Beyond T2 with three-electron density matrices: ClCF, (6e, 6o)

The model geometry is Cs, with these bond lengths in Å: C–F 1.29; C–Cl 1.74. Angle: Cl–C–F 107°. H is the Coulomb Hamiltonian of 6 electrons in the 6 natural orbitals of a ¹A′ CASSCF/cc-pVDZ solution, with 13 inner orbitals (11 a′, 2 a″) kept full. This finite model is defined by its integrals in double precision, and its lower bounds say nothing about the continuum.

Orbitals (Cs labels; main atomic weights; outer means beyond the valence shells):
1 (a″): F 2pπ
2 (a′): σ(C–F); F 2p 69%, C 2p 26%
3 (a′): σ(C–Cl); Cl 3p 60%, C 2p 35%
4 (a′): σ*(C–F, C–Cl); C 2p 34%, Cl 3p 22%, C 2s 19%
5 (a″): partly outer
6 (a′): σ*(C–F, C–Cl); C 2p 53%, Cl 3p 13%, non-valence 16%

The determinant Φ with occupations |222000⟩ lies at −596.7108 hartree. E is H's lowest singlet eigenvalue, in millihartree (mEh) from there, and −E will be called the correlation energy. How much of the gap that the two-electron conditions leave do the four three-electron conditions close, and which of them matter?

Energy bounds are rounded outwards (lower ones down, upper ones up). The gaps and percentages that follow come from the printed numbers.

⟨H⟩ is linear in the one- and two-electron density matrices (the moments), so its minimum under conditions that every state obeys is a lower bound, here certified in interval arithmetic. The minimizing moments are called the optimum. With annihilators a, occupations n = a†a and their total N, ⟨B†B⟩ ≥ 0 for any linear combination B of monomials aa (D), a†a† (Q) or a†a (G). For aaa (T1) or a†aa (T2), the three-electron terms cancel in ⟨B†B + BB†⟩ ≥ 0. The moments are spin-invariant, and obey the sum rules ⟨X(N − 6)⟩ = ⟨XS_z⟩ = 0 for X = 1 or a†a.

Full CI (95 ¹A′ functions) gives a state Ψ with the leading weights |222000⟩ 0.964, |022020⟩ 0.0059, |220200⟩ 0.0052, |220101⟩ 0.0049, |112011⟩ 0.0048, |112110⟩ 0.0047. Ψ proves E ≤ −81.0053 and is numerically exact, so a lower bound's gap to that is its own slack. With two-electron moments alone:
conditions | E ≥ | gap | gap over −E | seconds
DQG | −83.34 | 2.3347 | 2.9% | 0.09
DQG+T1 | −81.978 | 0.9727 | 1.2% | 0.2
DQG+T1+T2 | −81.217 | 0.2117 | 0.26% | 0.7

T1 and T2 each ask only that a sum of two squares be positive. With three-electron moments as further unknowns, each square can be held positive alone: ⟨B†B⟩ ≥ 0 for B of type aaa (D3) and a†a†a† (Q3), which add up to T1, and a†aa (E3) and a†a†a (F3), which add up to T2. The sum rules, now also with X = a†a†aa, tie the 20 electron triples to the 15 pairs. The unknowns grow from 204 to 1,579, and the new conditions are matrices of these sizes, by spatial symmetry.
operators | a′ | a″
D3, Q3, spin 1/2 | 36 | 34
D3, Q3, spin 3/2 | 8 | 12
E3, F3, spin 1/2 | 112 | 104
E3, F3, spin 3/2 | 44 | 46

Each line below adds some of them to DQG+T1+T2. An eigenvalue is the least value of a condition's mean square over B with coefficients of norm 1, and the last column has those below −10⁻⁵ of the conditions left out, at the optimum found. That optimum is uncertified. Its three-electron moments do not enter ⟨H⟩ and need not be unique, so one violated inequality can sometimes be mended at no cost, even where the whole condition cannot.
added | E ≥ | gap over −E | share of the DQG+T1+T2 gap closed | seconds | eigenvalues
D3 and Q3 | −81.217 | 0.26% | 0% | 5.1 | E3 −0.0012, F3 −0.0013
E3 | −81.0119 | 0.0081% | 97% | 6.5 | Q3 −0.00018, F3 −0.00027
F3 | −81.0115 | 0.0077% | 97% | 6.0 | D3 −0.00012, E3 −0.00019
E3 and F3 | −81.0067 | 0.0017% | 99.3% | 7.2 | –
all four | −81.0067 | 0.0017% | 99.3% | 8.2 | –

With D3 and Q3, the optimum violates F3, for example on orbitals 1 [F 2pπ], 2 [σ(C–F)] and 3 [σ(C–Cl)]. Take B₁ = a†₁↑a†₂↑a₃↓ and B₂ = a†₁↑a†₃↑a₃↓.
rounded mean of | Ψ | optimum
B₁†B₁ = (1−n₁↑)(1−n₂↑)n₃↓ = n₃↓ − n₁↑n₃↓ − n₂↑n₃↓ + n₁↑n₂↑n₃↓ | 0.001903 | 0.001951
B₂†B₂ = (1−n₁↑)(1−n₃↑)n₃↓ | 0.000070 | 0.000036
B₁†B₂ = −(1−n₁↑)n₃↓a†₃↑a₂↑ | 0.000342 | 0.000362
In the last column the cross term's size exceeds the Cauchy–Schwarz limit √(0.001951×0.000036) = 0.000265. For B = B₁ − 4B₂, ⟨B†B⟩ = 0.001951 + 16×0.000036 − 8×0.000362 = −0.000369, against 0.000287 in Ψ. T2 lets this pass, because the optimum's ⟨BB†⟩ is about 0.013, which makes up for it. Imposing this 2×2 block alone gains next to nothing.

The optima can be compared with Ψ. In this selection, n with no arrow counts both spins, and S is an orbital's spin.
rounded mean of | Ψ | all four | DQG+T1+T2 | DQG
n₁ | 1.977 | 1.977 | 1.977 | 1.975
n₂ | 1.976 | 1.976 | 1.976 | 1.974
n₃ | 1.974 | 1.974 | 1.974 | 1.974
n₄ | 0.029 | 0.029 | 0.029 | 0.029
n₅ | 0.023 | 0.023 | 0.023 | 0.025
n₆ | 0.021 | 0.021 | 0.021 | 0.023
a†₅↑a†₅↓a₁↓a₁↑ | −0.078 | −0.078 | −0.078 | −0.081
a†₄↑a†₄↓a₃↓a₃↑ | −0.072 | −0.072 | −0.072 | −0.074
a†₄↑a†₄↓a₂↓a₂↑ | −0.043 | −0.043 | −0.043 | −0.054
S₁·S₅ | −0.007 | −0.007 | −0.007 | −0.007
S₄·S₆ | −0.006 | −0.006 | −0.006 | −0.005

So −81.0067 ≤ E ≤ −81.0053. The three-electron conditions divide the gap by about 0.2117/0.0014 = 151, for 12 times the run time.